Moment bounds for a linear bridge between formally t₂g³ and t₂g⁴ ions

The cluster has eight orbitals and 11 electrons, with model parameters in eV:
- ion A: orbitals xz, yz and xy at ε = −7.6, with xz raised by 0.3; U = 4, J = 0.6
- ligand L: orbitals x and y at ε = −6; U = 3, J = 0.6
- ion B: orbitals xz, yz and xy at ε = −8.8, with xz raised by 0.3; U = 4, J = 0.6
Each atom has Σ εᵢnᵢ + U Σ nᵢ↑nᵢ↓, plus Kanamori's (U − 5J/2)nᵢnⱼ − 2J Sᵢ·Sⱼ + J(c†ᵢ↑c†ᵢ↓cⱼ↓cⱼ↑ + h.c.) for each pair of its orbitals. The hopping −t Σσ (c†ᵢσ cⱼσ + h.c.) has t = 0.4 for A(xz)–L(x), A(yz)–L(y), B(xz)–L(x) and B(yz)–L(y).

E(S) is this finite model's lowest energy with total spin S, measured from −46.6 eV, the rounded minimum without hopping. Do high-degree operators on single atoms or bilinears between atoms give the better lower bound?

Bounds are rounded outwards (lower ones down, upper ones up). Gaps and percentages come from the printed numbers, and those marked ≤ are rounded up.

Writing n(s) for n electrons with spin s, the interacting atoms have these lowest energies at and near their fillings:
- A: 2(0) at −11.8; 2(1) at −13; 3(1/2) at −14.171; 3(3/2) at −15.9; 4(0) at −12.839; 4(1) at −13.9
- L: 2(0) at −9.6; 2(1) at −10.8; 3(1/2) at −12; 4(0) at −12
- B: 3(1/2) at −17.771; 3(3/2) at −19.5; 4(0) at −17.639; 4(1) at −18.7; 5(1/2) at −15.7

Without hopping, a lowest state has 3(3/2) on A, 4(0) on L and 4(1) on B, at −15.9 − 12 − 18.7. With it, numerical eigenvectors give E(1/2) ≤ −0.2451, E(3/2) ≤ −0.2419 and E(5/2) ≤ −0.2366. For certified lower bounds we minimize ⟨H⟩ over symmetric moments that make ⟨X†Y⟩ positive semidefinite for X and Y in one list for the whole cluster, in a state annihilated by Σnᵢ − 11, by the total Sᶻ − S and S⁺, and by operators that lead to an impossible sector. The list always has 1, c, c† and the bilinears within each atom.

One route adds the bilinears between atoms, which gives the D, Q and G conditions. The other makes each interacting atom's density matrix positive, and adds the spin-½ parts of its cubic operators c†cc, with adjoints, in which just one orbital, a hopping one, appears an odd number of times. For example, with A's orbitals numbered in order, the commutator of c₁↑ with that atom's energy is −7.3c₁↑ + 4n₁↓c₁↑ + 2.2n₂↑c₁↑ + 2.8n₂↓c₁↑ − 0.6S⁻₂c₁↓ + 0.6c†₁↓c₂↓c₂↑ + 2.2n₃↑c₁↑ + 2.8n₃↓c₁↑ − 0.6S⁻₃c₁↓ + 0.6c†₁↓c₃↓c₃↑. Sets that were too large or didn't converge for S = 1/2 are left out.

constraints | moments for each S | seconds | E(1/2) ≥ | E(3/2) ≥ | E(5/2) ≥ | gap/|E(1/2)|
atomic density matrices | 383, 383, 383 | 1.2 | −0.578 | −0.434 | −0.2806 | 136%
those + cubic | 947, 947, 947 | 5.6 | −0.2950 | −0.2798 | −0.2370 | 20%
DQG | 678, 678, 678 | 2.3 | −0.3259 | −0.3162 | −0.2367 | 33%
DQG + atomic density matrices | 803, 803, 803 | 8.2 | −0.2489 | −0.2434 | −0.2367 | 1.6%

For the doublet, which hopping takes down to −0.245 eV, DQG leaves 1.6 times the gap that the atomic route does. The trial states put the quartet 3.2 meV above the doublet, and the table proves at least 1.7 meV. These are some uncertified optimal moments for S = 1/2, each rounded on its own, where a hop is Σσ (c†c + h.c.).

mean of | first row | with cubic | DQG | last row | trial state, symmetrized
electrons in A(xz) | 1.000 | 1.016 | 1.021 | 1.028 | 1.027
electrons in A(yz) | 1.000 | 1.039 | 1.119 | 1.038 | 1.036
electrons in A(xy) | 1.282 | 1.064 | 1.120 | 1.002 | 1.000
electrons in L(x) | 1.859 | 1.938 | 1.961 | 1.958 | 1.960
electrons in L(y) | 1.859 | 1.931 | 1.960 | 1.946 | 1.949
electrons in B(xz) | 1.000 | 1.012 | 1.027 | 1.014 | 1.013
electrons in B(yz) | 1.000 | 1.053 | 1.278 | 1.022 | 1.016
electrons in B(xy) | 2.000 | 1.947 | 1.514 | 1.992 | 2.000
spin squared on A | 3.255 | 3.538 | 3.256 | 3.629 | 3.640
spin squared on B | 2.000 | 1.980 | 2.284 | 1.962 | 1.961
hop A(xz)–L(x) | 0.713 | 0.374 | 0.286 | 0.334 | 0.325
hop A(yz)–L(y) | 0.713 | 0.396 | 0.287 | 0.379 | 0.370
hop L(x)–B(xz) | 0.715 | 0.342 | 0.280 | 0.246 | 0.239
hop L(y)–B(yz) | 0.715 | 0.355 | 0.233 | 0.271 | 0.263
spin product of A and B | −2.148 | −2.347 | −2.376 | −2.403 | −2.409

Scaling every hopping changes the comparison as follows.

S | factor | E(S) ≤ | with cubic | gap | DQG | gap
1/2 | 0.25 | −0.0156 | −0.0181 | 16% | −0.127 | 714%
1/2 | 0.5 | −0.0624 | −0.0730 | 17% | −0.167 | 168%
1/2 | 2 | −0.9264 | −1.135 | 23% | −0.9880 | 6.6%
1/2 | 4 | −3.2889 | −3.832 | 17% | −3.409 | 3.7%
3/2 | 0.25 | −0.0156 | −0.0177 | 13% | −0.121 | 676%
3/2 | 0.5 | −0.0621 | −0.0706 | 14% | −0.1601 | 158%
3/2 | 2 | −0.8901 | −1.054 | 18% | −0.9355 | 5.1%
3/2 | 4 | −2.9702 | −3.434 | 16% | −3.0056 | 1.2%
5/2 | 0.25 | −0.015645 | −0.015648 | ≤0.02% | −0.015647 | ≤0.02%
5/2 | 0.5 | −0.061823 | −0.061844 | 0.034% | −0.061833 | ≤0.02%
5/2 | 2 | −0.83019 | −0.8363 | 0.74% | −0.83074 | 0.066%
5/2 | 4 | −2.5155 | −2.5658 | 2.0% | −2.5169 | 0.056%